Whole electrons as constraints: H₃SiSeH as the Si–Se bond stretches, (6e, 6o)

The model geometry is Cs, with these bond lengths in Å: Si–Se 2.29; Si–H1, Si–H3 1.49; Si–H2 1.49; Se–H4 1.47. Angles: H2–Si–Se 105°, H1–Si–Se 112°, H4–Se–Si 93°. Dihedrals: H1–Si–Se–H4 61°, H2–Si–Se–H4 180°. From there Si–Se is set to r = 2.29, 4.6, 5.7 and 7.3 Å, the pieces moving rigidly. At each point H is the Coulomb Hamiltonian of 6 electrons in the 6 active orbitals of a ¹A′ CASSCF/def2-SVP solution, with 23 inner orbitals (17 a′, 6 a″) kept full. This finite model is defined by its integrals in double precision, and its lower bounds say nothing about the continuum.

The active orbitals are rotated to diagonalize their Löwdin population on one side of the bond, A (Si, H1, H2 and H3), assigned to A if that exceeds ½, and made natural within each side. At 7.3 Å, A has orbitals 1, 2, 3, 4 and 5 of these (Cs labels):
1 (a′): σ(Si–H1, Si–H3); H1/H3 1s 50%, Si 3s 27%
2 (a″): σ(Si–H1, Si–H3); H1/H3 1s 58%, Si 3p 41%
3 (a′): on Si; Si 3p 79%, Si 3s 16%
4 (a′): σ*(Si–H1, Si–H3); H1/H3 1s 45%, Si 3p 26%
5 (a″): σ*(Si–H1, Si–H3); Si 3p 53%, H1/H3 1s 40%
6 (a′): Se 4p

E(r) is H's lowest singlet eigenvalue, in millihartree (mEh) from −2690.772 hartree, and the stretching energy is E(7.3 Å) − E(2.29 Å). Do the density-matrix lower bounds share out fractions of an electron, and what does it buy to forbid that?

Energy bounds are rounded outwards (lower ones down, upper ones up). The gaps and percentages that follow come from the printed numbers.

⟨H⟩ is linear in the one- and two-electron density matrices (the moments), so its minimum under conditions that every state obeys is a lower bound, here certified in interval arithmetic. The minimizing moments are called the optimum. With annihilators a, occupations n = a†a and their total N, ⟨B†B⟩ ≥ 0 for any linear combination B of monomials aa (D), a†a† (Q) or a†a (G). For aaa (T1) or a†aa (T2), the three-electron terms cancel in ⟨B†B + BB†⟩ ≥ 0. The moments are spin-invariant, and obey the sum rules ⟨X(N − 6)⟩ = ⟨XS_z⟩ = 0 for X = 1 or a†a.

A count K, meaning a sum of occupations with integer coefficients, has integer eigenvalues, so ⟨(K − j)(K − j − 1)⟩ ≥ 0 for every whole j. This cut is linear in the moments. It says that if ⟨K⟩ has the fractional part f, then K's variance is at least f(1 − f), where G only asks for 0.

Full CI gives a numerically exact trial state Ψ, and a stretching energy of 104.159 mEh. Each lower bound below is followed by its gap to the trial energy, as a share of that. N_A counts the active electrons on A, and is listed by its mean and variance (rounded and uncertified).
r | E ≤ | N_A in Ψ | E ≥ by DQG | its N_A | E ≥ by DQG+T1+T2 | its N_A
2.29 Å | −0.053 | 4.799, 0.383 | −2.12 (2.0%) | 4.799, 0.381 | −0.063 (0.0096%) | 4.799, 0.383
4.6 Å | 101.886 | 4.993, 0.015 | 99.13 (2.6%) | 4.991, 0.017 | 101.854 (0.031%) | 4.993, 0.015
5.7 Å | 103.969 | 5.000, 0.001 | 101.43 (2.4%) | 4.999, 0.001 | 103.940 (0.028%) | 5.000, 0.001
7.3 Å | 104.106 | 5.000, 0.000 | 101.59 (2.4%) | 5.000, 0.000 | 104.077 (0.028%) | 5.000, 0.000
At 7.3 Å neither optimum clearly breaks the cut for N_A, but other counts can still be too sharp.

At 7.3 Å, Ψ has the leading weights |221001⟩ 0.979, |111111⟩ 0.0076, |201201⟩ 0.0035, |201021⟩ 0.0029 (digits are occupations), and the mean occupations 1.98, 1.98, 1.00, 0.02, 0.02, 1.00. The DQG optimum has 1.98, 1.97, 1.00, 0.02, 0.02, 1.00. A search over coefficients 0 and ±1 now adds, at first one at a time, cuts that are violated by over 0.001 (n with no arrow counts both spins). Each line describes the optimum under the cuts above it, only the first few are shown, and a sum marked ≈ was taken before rounding. From DQG, each line's cut is the best of up to six tried.

From DQG, where E ≥ 101.59:
K = n₃ + n₄↑ + n₅↑ − n₄↓ − n₆ has the mean 0.0112 and the variance 0.0044, below 0.0112×0.9888 = 0.0111 (in Ψ, 0.0096 and 0.0130). Imposing ⟨K(K − 1)⟩ ≥ 0 gives E ≥ 101.65, with 2.4% of the gap closed.
K = n₁↑ + n₂↑ + n₄↑ has the mean 1.9894 and the variance 0.0083, below 0.9894×0.0106 = 0.0105 (in Ψ, 1.9908 and 0.0097). Imposing ⟨(K − 1)(K − 2)⟩ ≥ 0 gives E ≥ 101.72, with 5.2% of the gap closed so far.
K = n₁ + n₂↓ + n₃ + n₄ + n₅ − n₆ has the mean 3.0118 and the variance 0.0087, below 0.0118×0.9882 = 0.0117 (in Ψ, 3.0119 and 0.0117). Imposing ⟨(K − 3)(K − 4)⟩ ≥ 0 gives E ≥ 101.74, with 6.0% of the gap closed so far.

At 4.6 Å, the orbitals are 1 [σ(Si–H1, Si–H3), a′], 2 [σ(Si–H1, Si–H3), a″], 3 [on Si, a′], 4 [σ*(Si–H1, Si–H3), a′], 5 [σ*(Si–H1, Si–H3), a″] and 6 [Se 4p, a′], with the first 5 on A. Ψ has the leading weights |221001⟩ 0.964, |220002⟩ 0.011, |111111⟩ 0.0075, |222000⟩ 0.0040, and the mean occupations 1.98, 1.98, 0.99, 0.02, 0.02, 1.01. The DQG optimum has 1.98, 1.97, 0.99, 0.02, 0.02, 1.01.

From DQG, where E ≥ 99.13:
K = n₁↑ + n₂↑ + n₄↑ has the mean 1.9890 and the variance 0.0078, below 0.9890×0.0110 = 0.0109 (in Ψ, 1.9908 and 0.0098). Imposing ⟨(K − 1)(K − 2)⟩ ≥ 0 gives E ≥ 99.25, with 4.4% of the gap closed.

The lower bounds after up to 12 such cuts each, with the share of each gap that the cut for N_A alone closes, and that all of them close (– if the search found none violated by over 0.001 at the start, or there was no gap):
r | DQG and cuts | N_A alone | all cuts | DQG+T1+T2 and cuts | N_A alone | all cuts
2.29 Å | −2.12 (2.0%) | – | – | −0.063 (0.0096%) | – | –
4.6 Å | 99.25 (2.5%) | – | 4.4% | 101.854 (0.031%) | – | –
5.7 Å | 101.57 (2.3%) | – | 5.5% | 103.940 (0.028%) | – | –
7.3 Å | 101.76 (2.3%) | – | 6.8% | 104.077 (0.028%) | – | –

At 7.3 Å, DQG with cuts (2.3 s, the whole search included) is still looser than DQG+T1+T2 without (0.6 s). In this orbital space the stretching energy is at least 101.59 − (−0.053) = 101.643 mEh by DQG, and at least 104.077 − (−0.053) = 104.13 by DQG+T1+T2.